The best order of 4 unequal ions on a ring

4 classical particles move on a circle of radius 1: 1 of kind A (charge q = 1), 2 of kind B (charge q = 2) and 1 of kind C (charge q = 6). A pair at chord distance r adds qq′/r. Find the order in the ground state, and enclose its energy E₀.

Bounds, including the cost of other orders, are rounded outwards (lower ones down, upper ones up), and the closest rival's energy down and its slack up. Percentages come from the printed bounds.

Clusters first. Each pair is best off diametrically opposite, which gives AB 2 × 1, AC 1 × 3, BB 1 × 2, BC 2 × 6. So E₀ ≥ 19. The sum of a triple's three such pair energies has the minimum (certified as below) ABB 4.569 (×1), ABC 11.073 (×2), BBC 15.816 (×1). Each pair lies in 2 triples, and dividing the total by 2 gives E₀ ≥ 21.26.

In a fixed cyclic order a pair's angle θ stays between 0 and 2π, and with r = 2 sin(θ/2) its energy has a second derivative of at least (1/8)qq′. Under shifts δ with Σqδ = 0, the pairs' Taylor terms ½ × (1/8)qq′(δ − δ′)² add up to (11/16)Σqδ², as Σq = 11. So trial angles with net torques G (per radian) bound their whole order by E ≥ E_trial − Σ (4/11)G²/q. Take ABBC at 0, 65, 145, 260 degrees. For each later particle, a row gives the distance, the pair energy and the torque on that particle, each calculated from the angles.
A₁ | 1.075, 1.86116, 1.461 | 1.907, 1.04853, 0.165 | 1.532, 3.91622, −1.643
B₂ | 1.286, 3.11145, 1.854 | 1.983, 6.05177, −0.398
B₃ | 1.687, 7.11413, 2.266
particle | G | slack
A₁ | 0.017 | 0.00011
B₂ | 0.005 | 4.5×10⁻⁶
B₃ | −0.247 | 0.011
C₄ | 0.225 | 0.0031
The rows' pair energies sum to 6.82591 + 9.16322 + 7.11413. The minimum for ABBC is therefore in [23.089, 23.104].

trial for ABBC | lower | upper | gap/E₀
equal spacing | 21.4 | 24.0 | 11%
equilibrium rounded to 5° | 23.089 | 23.104 | 0.065%
equilibrium rounded to 1° | 23.09682 | 23.09754 | 0.0031%
equilibrium rounded to 0.1° | 23.0972725 | 23.0972766 | 1.8×10⁻⁵%
Measured from the final upper bound, the cluster bounds leave 18% and 8.0%.

The closest rival, ABCB, taken at 0, 63, 180, 297, has the torques 0, −0.023, 0, 0.023, so it can't go below its energy less its slack, 23.1463 − 0.0002 = 23.1461. Certifying all 2 orders (up to rotation and reflection) at their equilibria, in interval arithmetic, took under 0.01 s.
rank | order | spacings, each to the nearest degree | E, at least
1 | ABBC | 64, 79, 118, 99 | 23.0972753
2 | ABCB | 63, 117, 117, 63 | 23.1462
The first equilibrium's energy is at most 23.0972754. So 23.0972753 ≤ E₀ ≤ 23.0972754, and the ground state is ABBC. Any inequivalent order costs at least 0.048 more, about 0.21% of E₀.